Do 4dπ and 4fπ cross in PH¹⁵⁺?

An electron in ℝ³ has H = −½Δ − 15/r_A − 1/r_B in atomic units, with A and B fixed R apart. In ξ = (r_A+r_B)/R and η = (r_B−r_A)/R, the level 4dπ has axial angular momentum m = 1, one node in ξ and one node in η, and 4fπ has m = 1, no node in ξ and 2 nodes in η (the names are those of the united atom). Are their energies E(R) ever equal?

Bounds are rounded outwards (lower ones down, upper ones up). The column "apart by at least" and the percentage come from the printed bounds.

4dπ starts from charge 16's 4d as −8 − (4/7)R². 3pπ and 4dπ never cross, so at large R they end at −25/2 (n = 3 on A) and −225/32 (n = 4 on A), 4dπ with parabolic numbers n₁ = 1, n₂ = 1. There it is about −225/32 − 1/R.
4fπ starts from charge 16's 4f as −8 − (2/7)R². 2pπ, 3dπ and 4fπ never cross, so at large R they end at −225/8 (n = 2 on A), −25/2 (n = 3 on A) and −225/32 (n = 4 on A), 4fπ with parabolic numbers n₁ = 0, n₂ = 2. There it is about −225/32 − 1/R − 4/(5R²).
These series put 4dπ lower at small R and 4fπ lower at large R.

With E = −2p²/R², 2r_Ar_B(H−E) is the sum of X = −∂(ξ²−1)∂ + 1/(ξ²−1) + p²(ξ²−1) − 16Rξ on ξ > 1 and Y = −∂(1−η²)∂ + 1/(1−η²) + p²(1−η²) − 14Rη on |η| < 1. 4dπ pairs X's second eigenvalue α with Y's second β, and 4fπ the lowest with the third. As α + β grows with p and vanishes at the level, a level is above a trial energy exactly when its α + β > 0 there. On Laguerre and Legendre series, X and Y are diagonal plus a sum of squares. Dropping the squares beyond a cut gives exact floors under α and β, and zeroing the coefficients beyond it gives ceilings.
At R = 0.2 and p = 0.4003, 4dπ has α ≤ −6.175 and β ≤ 6.173, so α + β ≤ −0.002; 4fπ has α ≥ −12.1494 and β ≥ 12.1505, so α + β ≥ 0.0011. So 4dπ < −2(0.4003/0.2)² < 4fπ.
At R = 0.3 and p = 0.6008, 4dπ has α ≥ −6.352 and β ≥ 6.359, so α + β ≥ 0.007; 4fπ has α ≤ −12.344 and β ≤ 12.339, so α + β ≤ −0.005. So 4fπ < −2(0.6008/0.3)² < 4dπ.
Hence they cross between 0.2 and 0.3. At 0.3, cuts at N Laguerre and L Legendre terms give:
N | L | 4fπ | 4dπ | apart by at least | time
3 | 4 | [−8.25, −8.00] | [−8.50, −7.95] | overlap | 20 ms
4 | 6 | [−8.0253, −8.0250] | [−8.0161, −8.0146] | 0.0089 | 20 ms
5 | 6 | [−8.02521, −8.02508] | [−8.01585, −8.01571] | 0.00923 | 20 ms

Bisecting [0.2, 0.3], with cuts that enclose each level to 1/30 of their difference before rounding:
R | 4dπ | 4fπ | lower | N, L (each the larger of the two levels')
0.25 | [−8.01678, −8.01676] | [−8.01761, −8.01759] | 4fπ | 7, 7
0.22 | [−8.0158, −8.0156] | [−8.0138, −8.0136] | 4dπ | 6, 6
0.24 | [−8.01654, −8.01652] | [−8.01625, −8.01624] | 4dπ | 7, 7
0.245 | [−8.01668, −8.01666] | [−8.01692, −8.01691] | 4fπ | 7, 7
0.242 | [−8.016595, −8.016592] | [−8.016513, −8.016510] | 4dπ | 9, 7
0.244 | [−8.01665, −8.01664] | [−8.01679, −8.01677] | 4fπ | 8, 7
0.243 | [−8.016621, −8.016619] | [−8.016647, −8.016646] | 4fπ | 9, 7
0.2425 | [−8.016608, −8.016606] | [−8.016580, −8.016578] | 4dπ | 9, 7
A crossing lies in [0.2425, 0.243], a range of 0.21%. The product RE falls as R grows, by the virial theorem, so the energy there is between 0.243×(−8.0167)/0.2425 ≥ −8.034 and 0.2425×(−8.0166)/0.243 ≤ −8.000, using long cuts for 4dπ's floor at 0.243 and its ceiling at 0.2425.

There, uncertified, 4dπ has kinetic energy 8.023, ⟨ξ⟩ = 5.30 and ⟨η⟩ = −0.05 in its eigenfunctions of X and Y, and 4fπ has 8.049, 7.20 and −0.06, so the slopes differ by 0.026/0.243 ≈ 0.11. Both have m = 1, yet the non-crossing rule fails, because α is a further conserved quantity: about −6.25 for 4dπ and −12.2 for 4fπ.

Since RE falls, on a stretch [x, y] the difference 4dπ − 4fπ is at least (y × 4dπ's floor at y − x × 4fπ's ceiling at x)/y:
on [0.5913, 0.6], (0.5913×8.08 − 0.6×7.94)/0.6 ≥ 0.0228;
on [0.583, 0.5913], (0.583×8.08 − 0.5913×7.94)/0.5913 ≥ 0.0265;
on [0.5751, 0.583], (0.5751×8.07 − 0.583×7.95)/0.583 ≥ 0.0106;
on [0.5676, 0.5751], (0.5676×8.07 − 0.5751×7.95)/0.5751 ≥ 0.0147;
on [0.5605, 0.5676], (0.5605×8.07 − 0.5676×7.95)/0.5676 ≥ 0.0190;
on [0.5537, 0.5605], (0.5537×8.07 − 0.5605×7.96)/0.5605 ≥ 0.0120;
on [0.5472, 0.5537], (0.5472×8.07 − 0.5537×7.96)/0.5537 ≥ 0.0152;
on [0.3, 0.30009], (0.3×8.025 − 0.30009×8.0159)/0.30009 ≥ 0.00669.
With 200 more such stretches, not shown, that excludes a crossing from 0.3 to 0.6.